Lowest level of a nonomino with repulsive walls

· · A ·
B C D ·
E F G H
· I · ·

In the union of these 9 unit squares, a particle has the energy ∫|∇ψ|² + ∮αψ², so that ∂ψ/∂n + αψ = 0 on the boundary. Here α = 3 on every wall. Bound the lowest eigenvalue λ, in the continuum. How does λ respond to a change of one wall?

Bounds are rounded outwards (lower ones down, upper ones up). Gaps come from the printed bounds.

A constant ψ gives λ ≤ (3×16)/9 = 16/3. Along a straight run of squares, the energy per unit probability is at least the lowest level of an interval with the same length and end coefficients.

direction | runs | length | α at the ends | level ≥
along x | A, I | 1 | 3, 3 | 3.906
along x | BCD | 3 | 3, 3 | 0.741
along x | EFGH | 4 | 3, 3 | 0.455
along y | ADG, CFI | 3 | 3, 3 | 0.741
along y | BE | 2 | 3, 3 | 1.421
along y | H | 1 | 3, 3 | 3.906

No square's two runs are cheaper than F's, so slicing gives λ ≥ 1.196.

From above, try a piecewise bilinear ψ with these corner values:

 ·  ·  0  1  ·
 2  7  7  4  ·
 6 19 20  6  0
 2  8  8  3  1
 ·  1  1  ·  ·

Summed over A to I, ∫|∇ψ|² = (172 + 934 + 940 + 892 + 928 + 796 + 960 + 118 + 294)/6 = 3017/3 and ∫ψ² = (406 + 3052 + 6790 + 3496 + 3208 + 7204 + 3540 + 280 + 876)/36 = 7213/9. The integral of ψ² is 845/3 where α = 3. So λ ≤ 16656/7213 ≤ 2.310.

Hersch's method gives each shared edge its own number p, and adds p∫ψ² over that edge to the energy on one side and −p∫ψ² on the other, which changes nothing in total. Each square then separates into intervals with these Robin coefficients at their ends (α at walls), and λ is at least the lowest square's level. The table gives each interval's two coefficients and its ground state, with rounded constants and coordinates measured within the square, and adds up the exact levels, each rounded down.

square | x ends: ground state | y ends: ground state | level ≥
A | (3, 3): sin(1.98x + 0.58) | (−1.46, 3): sinh(1.40(1−y) + 0.50) | 3.906 − 1.950 = 1.956
B | (3, −0.44): sin(0.809x + 0.26) | (−0.09, 3): sin(1.13(1−y) + 0.36) | 0.655 + 1.278 = 1.933
C | (0.44, 0.16): cos(0.745x − 0.53) | (−0.03, 3): sin(1.17(1−y) + 0.37) | 0.555 + 1.375 = 1.930
D | (−0.16, 3): sin(1.08(1−x) + 0.35) | (−0.14, 1.46): sin(0.873(1−y) + 0.54) | 1.162 + 0.761 = 1.923
E | (3, −0.58): sin(0.610x + 0.20) | (3, 0.09): sin(1.25y + 0.39) | 0.372 + 1.558 = 1.930
F | (0.58, 0.43): cos(0.962x − 0.54) | (1.46, 0.03): cos(1.00y − 0.97) | 0.926 + 1.000 = 1.926
G | (−0.43, 1.46): sin(0.546(1−x) + 0.36) | (3, 0.14): sin(1.28y + 0.40) | 0.297 + 1.631 = 1.928
H | (−1.46, 3): sinh(1.40(1−x) + 0.50) | (3, 3): sin(1.98y + 0.58) | −1.950 + 3.906 = 1.956
I | (3, 3): sin(1.98x + 0.58) | (3, −1.46): sinh(1.40y + 0.50) | 3.906 − 1.950 = 1.956

Hence λ ≥ 1.923, set by D. Subdividing tightens this. Each row below uses the optimal p on its grid for the lower bound, and Rayleigh–Ritz with piecewise biquadratic functions for the upper one. Graded parts grow as 1:3:5:… from both ends.

parts per side | numbers p | functions | lower | upper | gap/upper | time
1 | 10 | 53 | 1.930 | 1.964 | 1.7% | 8 ms
2 equal | 56 | 177 | 1.941 | 1.958 | 0.87% | 20 ms
4 graded | 256 | 641 | 1.9519 | 1.9559 | 0.20% | 30 ms
8 graded | 1088 | 2433 | 1.9546 | 1.9557 | 0.056% | 0.1 s
16 graded | 4480 | 9473 | 1.95536 | 1.95564 | 0.014% | 0.5 s

With a single wall changed, the same two methods give these enclosures of λ, for seven of the twelve walls.

wall | α | lower | upper
bottom of GH | 3 → 0 | 1.552 | 1.555
bottom of E | 3 → 0 | 1.763 | 1.765
right of AD | 3 → 0 | 1.580 | 1.583
bottom of I | 3 → 0 | 1.930 | 1.932
left of I | 3 → 0 | 1.845 | 1.847
right of H | 3 → 0 | 1.944 | 1.946
left of BE | 3 → 0 | 1.544 | 1.545